Delsarte–Yudin bounds for 22 particles on the sphere S¹⁴ with the Coulomb repulsion 1/r

N = 22 classical particles lie on the unit sphere in ℝ¹⁵, and r is the chord between two. The energy E sums 1/r over all 231 pairs, and E₀ is its minimum.

Bounds are rounded outwards (lower ones down, upper ones up). Gaps come from the printed bounds.

With t = x·y = 1 − r²/2, a pair has f(t) = 1/(2 − 2t)^(1/2). The zonal polynomials of S¹⁴ are P₁ = t, P₂ = (15t² − 1)/14, P₃ = (17t³ − 3t)/14, P₄ = (323t⁴ − 102t² + 3)/224, … By the addition theorem, each structure factor S_k = 1 + (1/11) Σ_pairs P_k(t) is a sum of squares. For h = Σ c_k P_k,
E = 242 c₀ − 11 h(1) + Σ_pairs (f − h) + 11 Σ_(k≥1) c_k S_k,
so E₀ ≥ 242 c₀ − 11 h(1) if h ≤ f and c₁, c₂, … ≥ 0.

Where should h touch f? The uniform moments are ⟨t^j⟩ = 0, 1/15, 0, … If S₁ to S_m vanished, a particle's 21 partners would have Σ t^j = 22⟨t^j⟩ − 1 = −1, 7/15, −1, … up to j = m. Rule m, the Gauss or Radau quadrature for these sums, puts w partners at each root t of a polynomial. As f's derivatives are nonnegative, its Hermite interpolant there is an h ≤ f. Each has c_k ≥ 0, and proves E₀ ≥ 11 Σ w f. The last column is the rule's own 1 + Σ w P_(m+1)(t), which no real configuration can make negative. All entries are calculated from the unrounded t and w.
m | polynomial | t (w) | f(t) | lower bound | S_(m+1)
1 | 21t + 1 | −1/21 (21) | 0.6908 | 159.586 | −0.45
2 | (t + 1)(75t + 2) | −1 (0.45), −0.027 (20.55) | 0.5000, 0.6979 | 160.222 | 0.66
At m = 3, 45t² + 105t + 4 has a root outside (−1, 1). Rule 2 has S₄ = 1.7, S₅ = 0.51, S₆ = 1.4, S₇ = 0.56, S₈ = 1.5, and nothing negative up to k = 14, so by duality those degrees add nothing.

For an explicit h of degree 2, round the nodes to −1, 0, 0 (doubled where h is tangent). Calculated unrounded and shown to 5 decimals, f's divided differences are
order 0: 0.5, 0.70711, 0.70711
order 1: 0.20711, 0.35355
order 2: 0.14645
h = 0.5 + 0.20711(t + 1) + 0.14645(t + 1)t
= 0.70711 + 0.35355t + 0.14645t²
= 0.71687 + 0.35355 P₁ + 0.13668 P₂.
Here f − h = (t + 1)t² f⁽³⁾(ξ)/6 ≥ 0, h(1) = 1.2071 and E₀ ≥ 160.20.

The best of 1000 numerical descents has, numerically, 2 kinds of site (18 + 4). Its pairs lie at t = −1/2 (×18), −1/3 (×6), 0 (×207), where f = 0.5774, 0.6124, 0.7071. Its verified energy gives 160.222 ≤ E₀ ≤ 160.438. Random positions average 168.118, so the correlation energy (the amount that the upper bound saves) is 7.680. Relative to the correlation energy, the gap is 11% at degree 1 and 2.8% at 2.

Of the remaining gap of 0.216, Σ (f − h) supplies 97.8% (all shares are uncertified, and from unrounded values). Here the trial's pairs are assigned to the relaxed optimum's nearest shell in t:
r | partners, relaxed | partners, trial | share of gap
1.433 | 20.5 | 21 | 97.8%
2.000 | 0.45 | 0 | 0%
The S_k supply 2.2%. Forbidding P_k at degree 2 adds the last column to the relative gap. A 0 means zero within the solvers' tolerance.
k | c_k | relaxed S_k | trial S_k | share of gap | loss
1 | 0.347 | 0 | 0 | 0% | 582%
2 | 0.131 | 0 | 0.0032 | 2.2% | 8.3%

No slack term can exceed the gap, so a ground state has every r ≥ 0.82 (by interval bounds on the last f − h; the trial's least is 1.414) and S₁ ≤ 0.216/(11c₁) ≤ 0.057, or |Σx| ≤ 1.2.